Bounds on the charge gap of a C₁₂H₁₀ hydrocarbon with two pentagons in the Pariser–Parr–Pople model

The molecule is C₁₂H₁₀, with the SMILES C=CC1=CC(C=C)=C2C=CC=C12. Its 12 carbons, numbered in that order, have one π orbital each, and the 13 bonds are 1–2–…–7, 8–9–10–11–12, 3–12, 5–8 and 8–12. The Hamiltonian is H = −Σ tᵢⱼhᵢⱼ + U Σ nᵢ↑nᵢ↓ + Σ Vᵢⱼ(nᵢ − 1)(nⱼ − 1), where hᵢⱼ = Σσ (c†ᵢσ cⱼσ + h.c.) hops along a bond. The hopping tᵢⱼ is 2.6 eV on 1–2 and 6–7, 2.2 eV on 2–3, 5–6 and 8–12, and 2.4 eV on the other bonds, with U = 11.26 eV. The geometry is idealized as flat, with bonds of 1.4 Å, regular rings, radial bonds from the rings and 120° angles in the chains; 1–2–3–12 and 8–5–6–7 are trans. The last sum has each pair of atoms once. At r Å apart, Vᵢⱼ is Ohno's form U/√(1 + (Ur/14.4)²) rounded to 0.01 eV, which at the shortest distances gives 7.59 eV at 1.40 Å, 5.54 eV at 2.265 Å and 5.25 eV at 2.425 Å.

E(N) is the lowest energy of this finite lattice model with N π electrons and any spin. We bound Δ = E(13) + E(11) − 2E(12), the model's ionization energy less its electron affinity.

Bounds are rounded outwards (lower ones down, upper ones up). Differences and percentages come from the printed numbers.

The Hückel levels are −5.7964, −3.8964, −3.7623, −2.2217, −1.9312, −1.0229, 0, 2.1015, 2.9362, 3.7297, 4.9062 and 4.9573 eV, so 12 free electrons close a shell below a gap of 1.0229 eV. Atom by atom, the frontier orbitals are (0.11, 0.04, −0.11, −0.53, −0.11, 0.04, 0.11, 0.45, −0.10, −0.49, −0.10, 0.45) at −1.0229 eV and (0.36, 0, −0.43, 0, 0.43, 0, −0.36, 0, −0.43, 0, 0.43, 0) at 0 eV. The interaction alone is least for occupations such as 111111111110, 111111111111 and 211111111111, with 11, 12 and 13 electrons.

energy | N = 11 | N = 12 | N = 13 | second difference
free electrons | −36.2389 | −37.2618 | −37.2618 | 1.0229
least interaction energy | 0 | 0 | 11.26 | 11.26
best determinant found (upper bounds) | −27.043 | −24.629 | −16.767 | 5.448
Lanczos vector (upper bounds) | −28.704 | −26.396 | −18.236 | 5.852

The Lanczos vectors have spins 1/2, 0 and 1/2. To prove Δ > 0, lower bounds on E(11) and E(13) must add up to more than 2×(−26.396) = −52.792 eV. For each N we minimize ⟨H⟩ over moments for which ⟨A†B⟩ is a positive semidefinite matrix and ⟨A†(Σnᵢ − N)⟩ = 0, averaging over the symmetry (1↔7, 2↔6, 3↔5, 8↔12, 9↔11), and verify the dual solution in interval arithmetic. For N = 11 and 13 every multiplet has a member with total Sᶻ = ½, so that is fixed too. Rung 0 draws A and B from 1, cᵢσ, nᵢ, nᵢ↑nᵢ↓, cᵢ↑cᵢ↓ and the spins Sᵢ, and each later rung adds a family, all together with adjoints, spin-rotated images and i ↔ j.

rung | added | most moments | seconds | E(11) ≥ | E(12) ≥ | E(13) ≥ | Δ ≥ | Δ ≤
0 | – | 474 | 0.8 | −38.197 | −36.623 | −27.678 | −13.083 | 26.306
1 | nᵢ↓cᵢ↑ on the 12 atoms | 680 | 1.5 | −33.987 | −31.601 | −23.316 | −4.511 | 16.262
2 | c†ᵢσ cⱼσ′ and cᵢσ cⱼσ′ on the 13 bonds | 1972 | 19 | −31.199 | −29.009 | −20.380 | 1.213 | 11.078
3 | Sᶻᵢcⱼ↑ + S⁻ᵢcⱼ↓ on the 13 bonds | 2744 | 39 | −30.592 | −28.323 | −19.898 | 2.302 | 9.706
4 | nᵢcⱼ↑ on the 13 bonds | 4030 | 96 | −30.088 | −27.930 | −19.435 | 3.269 | 8.920

Rung 2 is the first to prove Δ > 0. By the last, 12 electrons are favoured over both 11 and 13 for every chemical potential between −26.396 + 30.088 = 3.692 and −19.435 + 26.396 = 6.961 eV. From rung 2 on, the interaction provably widens the free gap of 1.0229 eV. The last brackets on the three energies are 1.384, 1.534 and 1.199 eV wide, which makes that on Δ 5.651 eV wide, or 97% of the trial states' |Δ|.

Rung 3 gives these bounds when it is told less about the sector.

rung 3 with | E(11) ≥ | E(12) ≥ | E(13) ≥ | Δ ≥ | Δ ≤
no condition on Sᶻ | −30.730 | −28.323 | −20.128 | 1.934 | 9.706
only ⟨Σnᵢ⟩ = N | −30.730 | −28.323 | −20.128 | 1.934 | 9.706

These are some of the last rung's uncertified moments, with the symmetry-averaged trial states' in brackets.

moment | N = 11 | N = 12 | N = 13
⟨n₁⟩ | 0.837 (0.831) | 0.986 (0.966) | 1.144 (1.129)
⟨n₂⟩ | 1.007 (1.041) | 0.996 (1.003) | 0.983 (0.957)
⟨n₃⟩ | 0.876 (0.822) | 0.958 (0.861) | 1.070 (1.044)
⟨n₄⟩ | 0.929 (0.966) | 1.038 (1.153) | 1.101 (1.137)
⟨n₈⟩ | 0.995 (1.019) | 1.054 (1.159) | 1.083 (1.155)
⟨n₉⟩ | 0.870 (0.850) | 0.966 (0.856) | 1.101 (1.048)
⟨n₁₀⟩ | 0.903 (0.910) | 1.042 (1.158) | 1.137 (1.196)
Σ⟨nᵢ↑nᵢ↓⟩ | 1.742 (1.893) | 2.149 (2.375) | 2.779 (2.891)